The order of the low levels of HeH₃³⁺ (square, R = 1.5 bohr)

Two electrons move in the continuum around fixed nuclei: He, H(1), H(2) and H(3) go round a square of side R, where R = 1.5. In atomic units Ĥ = h₁ + h₂ + 1/r₁₂, with h = −∇²/2 − 2/r_He − 1/r_H(1) − 1/r_H(2) − 1/r_H(3). Energies omit the nuclear repulsion, 2·1/1.5 + 2·2/1.5 + 1/2.121 + 2/2.121 ≈ 5.414. The point group is C2v, with He at (0, 0, 0.85), H(1) at (0, 1.06, −0.21), H(2) at (0, 0, −1.27) and H(3) at (0, −1.06, −0.21). Levels are numbered 1¹A₁, 2¹A₁, … in each sector. How much of their order can be proved?

Bounds are rounded outwards (lower ones down, upper ones up). Gaps come from the printed numbers.

The states of h below −0.59 are counted by the eigenvalues above 1 of its Birman–Schwinger kernel. Expanding that in 2024 Sturmians, with a bound on the rest, shows that eigenvalue number 30 is at most 0.963, so there are only 29: 12×a₁ + 7×b₂ + 7×b₁ + 3×a₂. Gaussian orbitals |i⟩ approximate those, and 5×a₁ + 3×b₂ + 2×b₁ + a₂ more allow for correlation. Bounds on their residuals prove h ≥ Σ eᵢ|i⟩⟨i| − 0.59(1 − P), where P projects on all 40. These are the main ones used below, with their radius about the centre of charge, their mean inverse distance from each kind of centre (which shows where they sit) and their e:

orbital | √⟨r²⟩ | ⟨1/r_He⟩ | ⟨1/r_H(1)⟩ | ⟨1/r_H(2)⟩ | e
1a₁ | 1.08 | 1.84 | 0.76 | 0.56 | −3.907
2a₁ | 1.42 | 0.91 | 0.78 | 1.06 | −2.757
1b₂ | 1.54 | 0.68 | 0.97 | 0.59 | −2.431
1b₁ | 1.77 | 0.67 | 0.58 | 0.53 | −1.947
3a₁ | 2.0 | 0.64 | 0.69 | 0.87 | −1.696
4a₁ | 2.4 | 0.62 | 0.47 | 0.43 | −1.606
2b₂ | 2.3 | 0.56 | 0.53 | 0.49 | −1.401

Without repulsion a configuration has its bare energy, the sum of its e. A state with an electron outside P is only known to lie above −3.907 − 0.59 = −4.497, a ceiling on every bound from these orbitals. Bazley's projection restores part of the repulsion: by Cauchy–Schwarz, 1/r₁₂ is at least the operator that is (Q r₁₂ Q)⁻¹ on a set Q of configurations and 0 elsewhere, so that replacement lowers every level. Here Q holds all 1600 products, and the true Ĥ in the same space gives upper bounds (35 s). Each gap is relative to the level's distance below the one-electron ion at −3.906.

level | leading configuration (uncertified) | its bare energy | lower | upper | gap
1¹A₁ | (1a₁)² 91% | −3.907 − 3.907 = −7.814 | −6.844 | −6.794 | 1.7%
1³A₁ | 1a₁ 2a₁ 98% | −3.907 − 2.757 = −6.664 | −6.108 | −6.100 | 0.36%
2¹A₁ | 1a₁ 2a₁ 87% | −3.907 − 2.757 = −6.664 | −5.880 | −5.828 | 2.7%
1³B₂ | 1a₁ 1b₂ 98% | −3.907 − 2.431 = −6.338 | −5.766 | −5.757 | 0.49%
1¹B₂ | 1a₁ 1b₂ 95% | −3.907 − 2.431 = −6.338 | −5.650 | −5.625 | 1.5%
1³B₁ | 1a₁ 1b₁ 96% | −3.907 − 1.947 = −5.854 | −5.310 | −5.300 | 0.72%
1¹B₁ | 1a₁ 1b₁ 92% | −3.907 − 1.947 = −5.854 | −5.240 | −5.219 | 1.6%
2³A₁ | 1a₁ 3a₁ 94% | −3.907 − 1.696 = −5.603 | −5.111 | −5.098 | 1.1%
3¹A₁ | 1a₁ 3a₁ 77% | −3.907 − 1.696 = −5.603 | −5.078 | −5.052 | 2.3%
3³A₁ | 1a₁ 4a₁ 91% | −3.907 − 1.606 = −5.513 | −5.050 | −5.039 | 0.97%
4¹A₁ | 1a₁ 4a₁ 84% | −3.907 − 1.606 = −5.513 | −4.996 | −4.973 | 2.2%
2³B₂ | 1a₁ 2b₂ 92% | −3.907 − 1.401 = −5.308 | −4.852 | −4.840 | 1.3%
2¹B₂ | 1a₁ 2b₂ 85% | −3.907 − 1.401 = −5.308 | −4.839 | −4.821 | 2.0%
5¹A₁ | (2a₁)² 72% | −2.757 − 2.757 = −5.514 | −4.821 | −4.786 | 4.0%

The same calculation puts every other level at −4.781 or above, so exactly 8·1 + 6·3 = 26 states lie lower, counting each level's spin and spatial degeneracy. The proved order is 1¹A₁ < 1³A₁ < 2¹A₁ < 1³B₂ < 1¹B₂ < 1³B₁ < 1¹B₁ < 2³A₁ < 3¹A₁ < 3³A₁ < 4¹A₁ < 2³B₂ < {2¹B₂, 5¹A₁}, with overlapping enclosures in braces. Repulsion puts 2³B₂ below 5¹A₁, although 1a₁ 2b₂ starts 0.206 above (2a₁)².

Separate Temple–Lehmann bounds with correlated Gaussians narrow 1¹A₁ to [−6.7987286, −6.7986887], 1³A₁ to [−6.1015612, −6.1015109] and 1³B₂ to [−5.7580309, −5.7579726].

Where one configuration makes up at least half of both a triplet and a singlet of the same symmetry, the best of these enclosures test Hund's rule. The means are those of the pure configuration in each spin:

configuration | levels | ⟨r₁₂⟩ | ⟨1/r₁₂⟩ | singlet − triplet | lower level
1a₁ 2a₁ | 1³A₁, 2¹A₁ | 1.95, 1.59 | 0.582, 0.891 | [0.2215109, 0.2735612] | triplet
1a₁ 1b₂ | 1³B₂, 1¹B₂ | 1.91, 1.62 | 0.602, 0.786 | [0.1079726, 0.1330309] | triplet
1a₁ 1b₁ | 1³B₁, 1¹B₁ | 1.99, 1.79 | 0.585, 0.719 | [0.060, 0.091] | triplet
1a₁ 3a₁ | 2³A₁, 3¹A₁ | 2.23, 2.18 | 0.525, 0.619 | [0.020, 0.059] | triplet
1a₁ 4a₁ | 3³A₁, 4¹A₁ | 2.35, 2.27 | 0.507, 0.622 | [0.043, 0.077] | triplet
1a₁ 2b₂ | 2³B₂, 2¹B₂ | 2.35, 2.31 | 0.505, 0.564 | [0.001, 0.031] | triplet